A strict-correlation bound on the ground state of four electrons hopping on 9 sites of a face-centred cubic lattice

A finite lattice model has four spin-polarized electrons, at most one per site. With coordinates in units of 1/√2, the sites are A (1,2,0), B (2,3,0), C (2,0,1), D (1,1,1), E (1,0,2), F (0,1,2), G (1,2,2), H (0,0,3), J (1,1,3). The softened Coulomb pair energy 120/(r + 1) is rounded to w = 60, 50, 44, 40, 37, 35, 33, 28 at squared distances r² = 1, 2, 3, 4, 5, 6, 7, 11. A trap 12r² around D gives the rounded site energies v = A 12, B 36, C 12, D 0, E 12, F 12, G 12, H 36, J 24. With n_i counting the particles on site i, the Hamiltonian is Ĥ = T + Σ v_i n_i + W, where W is the total repulsion and T hops with amplitude −t = −10 along the bonds AB, AD, CD, CE, DE, DF, DG, EF, EH, EJ, FG, FH, FJ, GJ, HJ. E₀ is its lowest eigenvalue.

Bounds are rounded outwards (lower ones down, upper ones up). Gaps come from the printed numbers.

The pair energies are
   B  C  D  E  F  G  H  J
A 60 44 60 40 44 50 33 37
B    37 44 33 35 44 28 33
C       60 60 44 44 40 44
D          60 60 60 44 50
E             60 50 60 60
F                60 60 60
G                   44 60
H                      60

Upper bounds. Without hopping, the best configuration (list of occupied sites) is ACGH, with repulsion 44 + 50 + 33 + 44 + 40 + 44 = 255 and site energy 72, so E₀ ≤ 327. A trial vector from diagonalizing 126 states gives E₀ ≤ 276.38, with ⟨n⟩ = A 0.56, B 0.45, C 0.80, D 0.31, E 0.28, F 0.27, G 0.61, H 0.50, J 0.22. Gaps are relative to the 50.62 that hopping gains.

Lower bounds. For any potential u, Ĥ = (T + Σ (v_i + u_i) n_i) + (W − Σ u_i n_i). The first part describes free fermions, and is at least the sum of its lowest filled levels, which are rounded down here. The second is classical, and is at least its minimum over the 126 configurations.
1. Take u = 0. The filled levels sum to −27.85 − 0.98 + 5.40 + 12.22 = −11.21. The classical minimum is 237, at BCGH. So E₀ ≥ 225.79 (gap 99.941%).
2. Take u = −v, which leaves bare hopping. The filled levels sum to −39.85 − 14.97 − 8.15 − 5.50 = −68.47. The classical minimum is 255 + 72 = 327, at ACGH. So E₀ ≥ 258.53 (gap 35%).
3. Take the mean field of the trial occupations, Σ_{j≠i} w_ij ⟨n_j⟩, rounded and shifted: u = (15, 0, 1, 60, 50, 47, 23, 6, 42). The filled levels sum to 5.38 + 18.12 + 20.53 + 35.47 = 79.50. The classical minimum is 280 − 152 = 128, at BDEJ. So E₀ ≥ 207.50 (gap 136%).
4. Maximize over u, which is Kohn–Sham theory with the strictly correlated functional, and round: u = (21, 1, 20, 44, 32, 29, 28, 0, 17). The filled levels sum to 0.86 + 21.50 + 27.14 + 33.59 = 83.09. The classical minimum is 273 − 87 = 186, at ACFJ (tied with ACGH, BCDF, BCDJ, BCFG, BCFJ, BDEF, BDEG and BDEJ). So E₀ ≥ 269.09 (gap 14%).

Before u is rounded, mixtures of the free ground states and of the classical minima share one density, A 0.60, B 0.40, C 0.71, D 0.35, E 0.29, F 0.28, G 0.55, H 0.55, J 0.27 (uncertified). The determinant of the filled levels is itself a trial state, with energy at most 278.0. The gap of 7.29 has two sources: the trial vector lies 1.25 above step 4's sum of levels and 6.04 above its classical minimum. Eight of the vector's likeliest configurations are
configuration | repulsion W | Σu | W − Σu above its minimum | probability
ACGH | 44 + 50 + 33 + 44 + 40 + 44 = 255 | 69 | 0 | 0.129
BCGH | 37 + 44 + 28 + 44 + 40 + 44 = 237 | 49 | 2 | 0.081
ACEG | 44 + 40 + 50 + 60 + 44 + 50 = 288 | 101 | 1 | 0.056
ACGJ | 44 + 50 + 37 + 44 + 44 + 60 = 279 | 86 | 7 | 0.050
ACFG | 44 + 44 + 50 + 44 + 44 + 60 = 286 | 98 | 2 | 0.045
ACFH | 44 + 44 + 33 + 44 + 40 + 60 = 265 | 70 | 9 | 0.042
BCDH | 37 + 44 + 28 + 60 + 40 + 44 = 253 | 65 | 2 | 0.040
BCEG | 37 + 33 + 44 + 60 + 44 + 50 = 268 | 81 | 1 | 0.037

Changing the hopping, with u optimized anew and each gap relative to that hopping's gain:
t | E₀ ≥, with u = 0 | E₀ ≥, best u | E₀ ≤ | gap
1 | 270.4 | 324.74 | 326.04 | 135%
3 | 263.3 | 314.28 | 318.62 | 52%
10 | 225.7 | 269.09 | 276.38 | 14%
30 | 95.7 | 133.62 | 142.20 | 4.6%
100 | −380.4 | −344.84 | −335.79 | 1.4%